Free energy of the repulsive lattice gas on the square lattice

The infinite square lattice has a site at each integer (x,y). Bonds join sites that differ by (1,0) or (0,1). Each site holds n = 0 or 1 particles. The Boltzmann weight has a factor (1/10)^(nᵢnⱼ) for each bond and 4^nᵢ for each site. Bound κ = lim Z^(1/N), where Z sums these weights on a rectangle of N sites with free boundaries. The free energy per site is −kT ln κ.

Bounds are rounded outwards (lower ones down, upper ones up), and the gaps between them come from the printed numbers.

Let λₙ and μₙ be the growth factors of Z per row on an open strip and on a cylinder, with rows of n sites. Building Z column by column instead uses a matrix S that is symmetric, because the weights are mirror symmetric. Rayleigh's principle for S, with half of a strip as trial vector, gives κ^(n−m) ≥ λₙ/λₘ for odd m < n, and tr Sⁿ gives κⁿ ≤ μₙ for even n (Calkin–Wilf).

Each growth factor is the top eigenvalue of a transfer matrix T. Rows equivalent under spatial symmetry form one class. Entry (i, j) sums the weights of all rows of class j that can follow one of class i.

Strip of 1, on 0, 1: 5T = [5 20; 5 2], so λ₁ = (7 + √409)/10 ≈ 2.7224.
Strip of 2, on 00, 01, 11: 125T = [125 1000 200; 125 550 20; 125 100 2] maps (54, 32, 13) to (41350, 24610, 9976), so 41350/54 ≤ 125λ₂ ≤ 24610/32. Numerically, λ₂ ≈ 6.1454.
Cylinder of 2, joined both ways round, on 00, 01, 11: 625T = [625 5000 100; 625 2750 10; 625 500 1] maps (8, 5, 2) to (30200, 18770, 7502), so 7502/2 ≤ 625μ₂ ≤ 30200/8. Numerically, μ₂ ≈ 6.0145.
Strip of 3, on 000, 001, 010, 011, 101, 111: 3125T = [3125 25000 12500 10000 50000 2000; 3125 13750 12500 5500 5000 200; 3125 25000 1250 1000 50000 200; 3125 13750 1250 550 5000 20; 3125 2500 12500 1000 500 20; 3125 2500 1250 100 500 2] maps (47, 24, 35, 14, 15, 6) to (2086375, 1067575, 1555825, 603445, 665995, 259537), so 603445/14 ≤ 3125λ₃ ≤ 1067575/24. Numerically, λ₃ ≈ 14.204.
Cylinder of 3, on 000, 001, 011, 111: 15625T = [15625 187500 75000 1000; 15625 131250 30000 100; 15625 75000 5250 10; 15625 18750 750 1] maps (18, 12, 7, 3) to (3059250, 2066550, 1218030, 511503), so 3059250/18 ≤ 15625μ₃ ≤ 1218030/7. Numerically, μ₃ ≈ 11.013.

Each eigenvalue lies between a Rayleigh quotient and the largest ratio (Tv)ᵢ/vᵢ of a positive vector (Collatz–Wielandt), and what follows uses those enclosures unrounded, or the exact values. The table skips some odd n, takes the best m, and gives the least gap so far in ln κ over the estimated entropy, Δ ≈ 0.41 per site.
n | m | κ ≥ | κ ≤ | gap/Δ | time
2 | 1 | 2.2573 | 2.4525 | 20% | <0.01 s
3 | 1 | 2.2841 | – | 17% | <0.01 s
4 | 3 | 2.3052 | 2.3350 | 3.1% | <0.01 s
5 | 3 | 2.3057 | – | 3.1% | <0.01 s
6 | 5 | 2.3063 | 2.3163 | 1.1% | <0.01 s
8 | 7 | 2.3064 | 2.3107 | 0.45% | <0.01 s
10 | 9 | 2.3064 | 2.3085 | 0.22% | <0.01 s
12 | 11 | 2.30646 | 2.30747 | 0.11% | 0.03 s
14 | 13 | 2.30647 | 2.30700 | 0.056% | 0.1 s
16 | 15 | 2.30647 | 2.30676 | 0.031% | 0.6 s

Parity matters here: λ₃/λ₂ = 2.3113 exceeds κ and μ₃^(1/3) = 2.225 is below κ. The trial vector may also weight the states 0, 1 along each side of the strip: (3, 2) lifts √(λ₃/λ₁) from 2.2841 to 2.3006, and (7, 6) lifts √(λ₅/λ₃) from 2.305779 to 2.305822.

Altogether 0.83571 ≤ ln κ ≤ 0.83585. With all weights raised to the powers 1 ∓ 0.05, μ₁₆ gives κ ≤ 2.25968 and κ ≤ 2.35732. As ln κ is convex in that power, chords to κ ≥ 2.30647 bound its slope, the mean log weight per site: 0.409 ≤ ⟨ln w⟩ ≤ 0.437. So the entropy has 0.398 ≤ ln κ − ⟨ln w⟩ ≤ 0.427.